Two-electron density-matrix bounds for the prop-2-eniminium ion (H₂CCHCHNH₂⁺), (8e, 8o)

The model geometry is planar Cs, with these bond lengths in Å: C1–C2 1.34; C2–C3 1.42; C3–N 1.29; C1–H1 1.08; C1–H2 1.08; C2–H3 1.08; C3–H4 1.09; N–H5 1.02; N–H6 1.02. Angles: C3–C2–C1 122°, N–C3–C2 124°, H3–C2–C1 121°, H1–C1–C2 121°, H2–C1–C2 122°, H4–C3–C2 118°, H5–N–C3 121°, H6–N–C3 122°. Dihedrals: N–C3–C2–C1 180°, C3–C2–C1–H1 180°, H5–N–C3–C2 0°. H is the Coulomb Hamiltonian of 8 electrons in the 8 natural orbitals of a ¹A′ CASSCF/cc-pVDZ solution, with 11 inner orbitals (10 a′, 1 a″) kept full. This finite model is defined by its integrals in double precision, and its lower bounds say nothing about the continuum.

Orbitals (Cs labels; main atomic weights):
1 (a′): σ(C3–N, C3–H4); C3 2p 22%, N 2p 20%, C3 2s 20%
2 (a′): σ(C3–H4, N–H6); C3 2p 29%, H4 1s 24%, N 2p 15%
3 (a′): σ(C3–N, N–H6); N 2p 56%, C3 2p 22%
4 (a″): π(C3–N); N 2p 72%, C3 2p 25%
5 (a″): π*(C3–N); C3 2p 56%, N 2p 25%, non-valence 12%
6 (a′): σ*(C3–N, C3–H4); C3 2s 28%, C3 2p 18%, N 2s 18%
7 (a′): σ*(N–H6); H6 1s 52%, N 2p 26%
8 (a′): σ*(C3–N, C3–H4); C3 2p 42%, H4 1s 40%

The determinant Φ with occupations |22220000⟩ lies at −171.3110 hartree. E is H's lowest singlet eigenvalue, in millihartree (mEh) from there, and −E will be called the correlation energy. How closely does each positivity condition bound E, and what does it forbid?

Energy bounds are rounded outwards (lower ones down, upper ones up). The gaps and percentages that follow come from the printed numbers, and are rounded down where marked ≥.

⟨H⟩ is linear in the one- and two-electron density matrices (the moments), so its minimum under conditions that every state obeys is a lower bound, here certified in interval arithmetic. The minimizing moments are called the optimum. With annihilators a, occupations n = a†a and their total N, ⟨B†B⟩ ≥ 0 for any linear combination B of monomials aa (D), a†a† (Q) or a†a (G). For aaa (T1) or a†aa (T2), the three-electron terms cancel in ⟨B†B + BB†⟩ ≥ 0. The moments are spin-invariant, and obey the sum rules ⟨X(N − 8)⟩ = ⟨XS_z⟩ = 0 for X = 1 or a†a. So the 8 electrons form 10 singlet and 18 triplet pairs, as do the 8 holes. The 616 distinct moments fill blocks of these sizes.
operators | A′ | A″
D, Q, spin 0 | 24 | 12
D, Q, spin 1 | 16 | 12
G, spin 0 | 40 | 24
G, spin 1 | 40 | 24
T1, spin 1/2 | 94 | 74
T1, spin 3/2 | 26 | 30
T2, spin 1/2 | 288 | 224
T2, spin 3/2 | 120 | 104

H couples Φ by V = 154 mEh to a function with occupations |22202000⟩ that lies Δ = 1039 above it, so those two alone reach about Δ/2 − √(V² + Δ²/4) = −22. Full CI (924 ¹A′ functions) gives a state Ψ with the leading weights |22220000⟩ 0.951, |22202000⟩ 0.014, |12211100⟩ 0.0037, |22111010⟩ 0.0031, |22020020⟩ 0.0023, |11220101⟩ 0.0020 and occupations 1.985, 1.980, 1.979, 1.957, 0.044, 0.020, 0.019, 0.017. Ψ proves E ≤ −101.895 and is numerically exact, so a lower bound's gap to that is its own slack. Among cheaper upper bounds, CISD (87 functions) gives −97.6, CISDT (299 functions) gives −97.9 and CISDTQ (625 functions) gives −101.831.

In the ladder, Pauli caps each spin orbital at one electron. An eigenvalue is the least value of a condition's mean square over B with coefficients of norm 1, and the last column has those below −10⁻⁵ of the next two conditions, at each optimum.
conditions | E ≥ | gap | gap over −E | seconds | eigenvalues
D | −4531 | 4429.105 | 4347% | 0.1 | Q −3.0, G −12
D+Pauli | −3213 | 3111.105 | 3053% | 0.09 | Q −1.0, G −4.8
DQ | −623 | 521.105 | 511% | 0.1 | G −2.0, T1 −0.40
DG | −114.17 | 12.275 | 12% | 0.2 | Q −0.027, T1 −0.025
DQG | −110.13 | 8.235 | 8.1% | 0.2 | T1 −0.0044, T2 −0.0059
DQG+T1 | −104.11 | 2.215 | 2.2% | 0.5 | T2 −0.0014
DQG+T2 | −102.172 | 0.277 | 0.27% | 3.5 | –
DQG+T1+T2 | −102.171 | 0.276 | 0.27% | 4.1 | –

D alone lets orbital 2 [σ(C3–H4, N–H6)] hold 3.58 electrons, and Pauli closes 30% of the D gap.

The D+Pauli optimum violates Q, for example on orbitals 1 [σ(C3–N, C3–H4)] and 2 [σ(C3–H4, N–H6)]. For B = a†₁↑a†₂↑, B†B = (1−n₁↑)(1−n₂↑) = 1 − n₁↑ − n₂↑ + n₁↑n₂↑ has the rounded mean 0.000 in Ψ, but −0.655 in that optimum. In all, Q closes 83% of the D+Pauli gap. Imposing this inequality alone gives E ≥ −3159, or 2.1% of the gain from Q. All of Q on these 2 orbitals gives E ≥ −2936, or 11% of that gain.

The DQ optimum violates G, for example on orbitals 1 [σ(C3–N, C3–H4)], 2 [σ(C3–H4, N–H6)], 4 [π(C3–N)] and 5 [π*(C3–N)]. Take B₁ = a†₅↑a₄↑, B₂ = a†₄↓a₅↓ and B₃ = a†₁↑a₂↑.
rounded mean of | Ψ | DQ
B₁†B₁ = n₄↑(1−n₅↑) = n₄↑ − n₄↑n₅↑ | 0.977 | 0.787
B₂†B₂ = (1−n₄↓)n₅↓ = n₅↓ − n₄↓n₅↓ | 0.021 | 0.213
B₃†B₃ = (1−n₁↑)n₂↑ = n₂↑ − n₁↑n₂↑ | 0.008 | 0.190
B₁†B₂ = a†₄↑a₅↑a†₄↓a₅↓ = a†₄↑a†₄↓a₅↓a₅↑ | −0.119 | −0.329
B₁†B₃ = a†₄↑a₅↑a†₁↑a₂↑ = a†₁↑a†₄↑a₅↑a₂↑ | 0.000 | −0.169
B₂†B₃ = a†₅↓a₄↓a†₁↑a₂↑ = a†₁↑a†₅↓a₄↓a₂↑ | 0.000 | −0.177
For B = B₁ + 2B₂ + 2B₃, the last column gives ⟨B†B⟩ = 0.787 + 4×0.213 + 4×0.190 − 4×0.329 − 4×0.169 − 8×0.177 = −1.009, against 0.617 in Ψ. In all, G closes 98% of the DQ gap. Imposing this 3×3 block alone gives E ≥ −618, or 1.0% of the gain from G. All of G on these 4 orbitals gives E ≥ −573, or 9.7% of that gain.

The DG optimum violates Q, for example on orbitals 2 [σ(C3–H4, N–H6)], 4 [π(C3–N)] and 5 [π*(C3–N)]. Take B₁ = a†₅↑a†₅↓, B₂ = a†₄↑a†₄↓ and B₃ = a†₂↑a†₂↓.
rounded mean of | Ψ | DG
B₁†B₁ = (1−n₅↑)(1−n₅↓) = 1 − n₅↑ − n₅↓ + n₅↑n₅↓ | 0.972 | 0.971
B₂†B₂ = (1−n₄↑)(1−n₄↓) = 1 − n₄↑ − n₄↓ + n₄↑n₄↓ | 0.015 | 0.018
B₃†B₃ = (1−n₂↑)(1−n₂↓) = 1 − n₂↑ − n₂↓ + n₂↑n₂↓ | 0.004 | 0.006
B₁†B₂ = a₅↓a₅↑a†₄↑a†₄↓ = a†₄↑a†₄↓a₅↓a₅↑ | −0.119 | −0.129
B₁†B₃ = a₅↓a₅↑a†₂↑a†₂↓ = a†₂↑a†₂↓a₅↓a₅↑ | −0.011 | −0.041
B₂†B₃ = a₄↓a₄↑a†₂↑a†₂↓ = a†₂↑a†₂↓a₄↓a₄↑ | 0.002 | −0.008
For B = B₁ + 4B₂ + 4B₃, the last column gives ⟨B†B⟩ = 0.971 + 16×0.018 + 16×0.006 − 8×0.129 − 8×0.041 − 32×0.008 = −0.261, against 0.300 in Ψ. In all, Q closes 33% of the DG gap. Imposing this 3×3 block alone gives E ≥ −113.93, or 5.9% of the gain from Q. All of Q on these 3 orbitals gives E ≥ −113.93, or 5.9% of that gain.

The DQG optimum violates T1, for example on orbitals 3 [σ(C3–N, N–H6)], 7 [σ*(N–H6)] and 8 [σ*(C3–N, C3–H4)]. For B = a₈↑a₇↑a₃↑ (braces are anticommutators), {B†, B} = n₃↑n₇↑n₈↑ + (1−n₃↑)(1−n₇↑)(1−n₈↑) = 1 − n₃↑ − n₇↑ − n₈↑ + n₃↑n₇↑ + n₃↑n₈↑ + n₇↑n₈↑ has the mean 0.0019 in Ψ, but −0.0009 in that optimum. In all, T1 closes 73% of the DQG gap. Imposing this inequality alone gives E ≥ −110.11, or 0.3% of the gain from T1. All of T1 on these 3 orbitals gives E ≥ −110.11, or 0.3% of that gain.

The DQG optimum violates T2, for example on orbitals 4 [π(C3–N)], 5 [π*(C3–N)] and 6 [σ*(C3–N, C3–H4)]. Take B₁ = a†₅↓a₆↑a₄↑ and B₂ = a†₆↓a₅↑a₄↑.
rounded mean of | Ψ | DQG
{B₁†, B₁} = n₄↑(1−n₅↓)n₆↑ + (1−n₄↑)n₅↓(1−n₆↑) = n₅↓ − n₄↑n₅↓ + n₄↑n₆↑ − n₅↓n₆↑ | 0.0214 | 0.0205
{B₂†, B₂} = n₄↑n₅↑(1−n₆↓) + (1−n₄↑)(1−n₅↑)n₆↓ | 0.0010 | −0.0002
{B₁†, B₂} = −[n₄↑ + (1−n₄↑)]a†₆↑a†₆↓a₅↓a₅↑ = −a†₆↑a†₆↓a₅↓a₅↑ | −0.0027 | −0.0042
The last column's −0.0002 for B₂ is already impossible, and the cross term makes it worse. For B = B₁ + 3B₂, ⟨B†B + BB†⟩ = 0.0205 − 9×0.0002 − 6×0.0042 = −0.0065, against 0.0142 in Ψ. In all, T2 closes 97% of the DQG gap. Imposing this 2×2 block alone gives E ≥ −110.09, or 0.5% of the gain from T2. All of T2 on these 3 orbitals gives E ≥ −110.09, or 0.5% of that gain.

T2 closes 88% of the DQG+T1 gap. Its eigenvalue −0.0014 at that optimum belongs to B = 0.25 a†₁↓a₂↓a₂↑ − 0.21 n₈↑a₁↑ − 0.20 a†₅↑a₆↑a₄↑ + 0.20 n₈↑a₂↑ − 0.20 n₈↓a₁↑ + …

The optima's moments, here and above, are uncertified. In this selection, n with no arrow counts both spins, and S is an orbital's spin.
rounded mean of | Ψ | DQG+T1+T2 | DQG+T1 | DQG | DQ
n₁ | 1.985 | 1.984 | 1.984 | 1.981 | 1.448
n₂ | 1.980 | 1.980 | 1.979 | 1.978 | 1.290
n₃ | 1.979 | 1.978 | 1.977 | 1.978 | 1.424
n₄ | 1.957 | 1.956 | 1.955 | 1.950 | 1.575
n₅ | 0.044 | 0.044 | 0.046 | 0.050 | 0.425
n₆ | 0.020 | 0.020 | 0.021 | 0.021 | 0.526
n₇ | 0.019 | 0.020 | 0.020 | 0.023 | 0.701
n₈ | 0.017 | 0.017 | 0.017 | 0.020 | 0.610
a†₅↑a†₅↓a₄↓a₄↑ | −0.119 | −0.120 | −0.121 | −0.124 | −0.329
a†₇↑a†₇↓a₃↓a₃↑ | −0.049 | −0.049 | −0.052 | −0.059 | −0.006
a†₈↑a†₈↓a₂↓a₂↑ | −0.040 | −0.040 | −0.039 | −0.046 | 0.002
S₄·S₅ | −0.007 | −0.007 | −0.007 | −0.007 | −0.008

So −102.171 ≤ E ≤ −101.895. CISD provably holds at least 97.6/110.13 ≥ 88.6% of the correlation energy by DQG, and 97.6/102.171 ≥ 95.5% by DQG+T1+T2.